Sturmian bounds for HeH₅⁶⁺ as an uneven chain

Nuclei 1–6, of charges 1, 1, 1, 2, 1, 1, are fixed on the z axis at 0, 0.8, 1.6, 2.8, 4 and 5.2. An electron in ℝ³, at distances r₁, …, r₆ from them, has H = −½Δ − 1/r₁ − 1/r₂ − 1/r₃ − 2/r₄ − 1/r₅ − 1/r₆ in atomic units. We enclose its ground energy E.

Bounds are rounded outwards (lower ones down, upper ones up), and the ratios Mv/v up for E's lower bound and down for its upper one. Gaps and percentages of −E come from the printed bounds.

The point group is C∞v, and no two sites are equivalent. The table gives the distances Rᵢⱼ, the potential of the other charges Zⱼ, and ⟨H⟩ (rounded up) in each nucleus's own 1s orbital. Distances, overlaps and matrices are shown rounded, but used unrounded.
site | to 1 | to 2 | to 3 | to 4 | to 5 | to 6 | Σ Zⱼ/Rᵢⱼ | 1s energy
1 | 0 | 0.8 | 1.6 | 2.8 | 4 | 5.2 | 3.03 | −3.00
2 | 0.8 | 0 | 0.8 | 2 | 3.2 | 4.4 | 4.04 | −3.57
3 | 1.6 | 0.8 | 0 | 1.2 | 2.4 | 3.6 | 4.24 | −3.87
4 | 2.8 | 2 | 1.2 | 0 | 1.2 | 2.4 | 2.94 | −4.89
5 | 4 | 3.2 | 2.4 | 1.2 | 0 | 1.2 | 3.48 | −3.46
6 | 5.2 | 4.4 | 3.6 | 2.4 | 1.2 | 0 | 2.36 | −2.67
Site 4 gives E ≤ −4.89, and merging all 7 units of charge gives E ≥ −24.5.

In the inner product of −½Δ + k²/2, k/rᵢ = Σₙ Pᵢₙ/n, where Pᵢₙ projects on the n² Sturmians of shell n about site i (hydrogen orbitals, all with exponent k). So H ≥ −k²/2 exactly when K = Σ ZᵢPᵢₙ/n is at most k (Birman–Schwinger). Past shell N, replacing 1/n by 1/(N+1) raises K and gives a lower bound on E, while replacing it by 0 gives an upper bound. As Σₙ Pᵢₙ = 1, either leaves a finite matrix.

For N = 1, K ≤ 3.5 + ½Σ ZᵢPᵢ₁, and that sum's nonzero eigenvalues are those of Mᵢⱼ = S(Rᵢⱼ)Zⱼ, with the overlap S(R) = (1+kR)e^(−kR). For a positive v, the top one lies between the least and greatest (Mv)ᵢ/vᵢ (Collatz–Wielandt). At k = 4.6, S(0.8) = 0.118, S(1.2) = 0.026, S(1.6) = 0.0053, S(2) = 0.0010 and the rest are under 0.0005. Here are M and a v:
M | 1 | 2 | 3 | 4 | 5 | 6 | v | Mv/v
1 | 1 | 0.118 | 0.005 | <0.001 | <0.001 | <0.001 | 1 | 1.124
2 | 0.118 | 1 | 0.118 | 0.002 | <0.001 | <0.001 | 1 | 1.239
3 | 0.005 | 0.118 | 1 | 0.052 | <0.001 | <0.001 | 1 | 1.176
4 | <0.001 | 0.001 | 0.026 | 2 | 0.026 | <0.001 | 1 | 2.054
5 | <0.001 | <0.001 | <0.001 | 0.052 | 1 | 0.026 | 1 | 1.079
6 | <0.001 | <0.001 | <0.001 | <0.001 | 0.026 | 1 | 1 | 1.027
So K ≤ 3.5 + 2.054/2 ≤ 4.6, and E ≥ −10.58.
For the upper bound, K ≥ Σ ZᵢPᵢ₁. At k = 2.25, S(0.8) = 0.463, S(1.2) = 0.249, S(1.6) = 0.126, S(2) = 0.061, S(2.4) = 0.029, S(2.8) = 0.013, S(3.2) = 0.0061, S(3.6) = 0.0028, S(4) = 0.0012, S(4.4) = 0.00055 and the rest are under 0.0005. Here are M and a v:
M | 1 | 2 | 3 | 4 | 5 | 6 | v | Mv/v
1 | 1 | 0.463 | 0.126 | 0.027 | 0.001 | <0.001 | 2 | 2.452
2 | 0.463 | 1 | 0.463 | 0.122 | 0.006 | 0.001 | 4 | 2.267
3 | 0.126 | 0.463 | 1 | 0.497 | 0.029 | 0.003 | 6 | 2.281
4 | 0.013 | 0.061 | 0.249 | 2 | 0.249 | 0.029 | 11 | 2.253
5 | 0.001 | 0.006 | 0.029 | 0.497 | 1 | 0.249 | 4 | 2.479
6 | <0.001 | 0.001 | 0.003 | 0.058 | 0.249 | 1 | 1 | 2.649
So K reaches 2.253 ≥ 2.25, and E ≤ −2.53125.

More shells, with k tuned, give these bounds in interval arithmetic. Only functions invariant under C∞v are needed, as the ground state is positive.
N | functions | tail 7/(N+1) | lower | upper | gap/(−E) | time
1 | 6 | 7/2 | −10.2 | −2.5 | 154% | 30 ms
2 | 18 | 7/3 | −6.86 | −3.26 | 72% | 30 ms
3 | 36 | 7/4 | −5.75 | −3.92 | 37% | 30 ms
4 | 60 | 7/5 | −5.33 | −4.33 | 20% | 40 ms
6 | 126 | 1 | −5.09 | −4.79 | 6.0% | 50 ms
8 | 216 | 7/9 | −5.04 | −4.91 | 2.6% | 80 ms
12 | 468 | 7/13 | −5.006 | −4.970 | 0.72% | 0.3 s
16 | 816 | 7/17 | −4.999 | −4.982 | 0.34% | 1.1 s
20 | 1260 | 1/3 | −4.9961 | −4.9868 | 0.19% | 2.7 s
From N = 12 to 20 the gap falls like N^−2.6. The upper bound passes site 4's −4.89 by N = 8. An uncertified Ritz calculation in 303 Gaussians gives −4.9925.

A cut only misprices the weight beyond it. Here, uncertified, are the N = 20 trial state's weights ⟨Pᵢₙ⟩ in percent, the Gaussians' ⟨1/rᵢ⟩ = −∂E/∂Zᵢ, and the same derivative of the N = 2 lower bound.
site | n=1 | 2 | 3 | 4 | 5 | 6 | 7 | 8 | n>8 | ⟨1/rᵢ⟩ | at N=2
1 | 0.4 | 1.8 | 5.7 | 12.7 | 20.3 | 21.2 | 13.3 | 6.9 | 17.7 | 0.399 | 1.17
2 | 3.3 | 8.4 | 18.0 | 24.8 | 20.6 | 9.3 | 4.8 | 2.6 | 8.2 | 0.596 | 1.17
3 | 15.5 | 25.3 | 32.1 | 14.8 | 5.3 | 2.0 | 1.2 | 0.8 | 3.0 | 0.979 | 1.26
4 | 75.5 | 17.2 | 4.9 | 1.3 | 0.7 | 0.1 | 0.1 | 0.1 | 0.1 | 1.91 | 3.47
5 | 6.1 | 19.9 | 34.0 | 22.5 | 7.8 | 3.1 | 1.9 | 1.1 | 3.6 | 0.790 | 1.25
6 | 0.1 | 0.9 | 5.1 | 15.1 | 24.9 | 22.1 | 11.7 | 5.9 | 14.2 | 0.403 | 1.17
So ⟨−½Δ⟩ ≈ −4.993 + 0.399 + 0.596 + 0.979 + 2×1.91 + 0.790 + 0.403 ≈ 2.0. Cutting only some sites from 16 shells to 2 drops the lower bound from −4.999 to −5.396 for {1} (8.0% of −E), −5.373 for {6} (7.5%), −5.261 for {2} (5.3%), −5.128 for {5} (2.6%), −5.092 for {3} (1.9%) and −5.019 for {4} (0.40%).

Multiplying every length by t, at N = 16, with the nuclear repulsion U ≥ 11.51/t:
t | E | gap/(−E) | E + U at least
0.25 | [−11.3503, −11.3474] | 0.026% | 34.6
0.5 | [−7.6467, −7.6412] | 0.072% | 15.3
0.75 | [−5.9571, −5.9474] | 0.16% | 9.38
1 | [−4.999, −4.982] | 0.34% | 6.51
1.25 | [−4.398, −4.370] | 0.64% | 4.81
1.5 | [−3.995, −3.954] | 1.0% | 3.67
2 | [−3.505, −3.430] | 2.2% | 2.25
E rises with t (Lieb–Simon), so each row's lower bound holds out to the next, starting from −24.5 at t = 0. That keeps E + U above He⁺'s −2 for all t ≤ 2.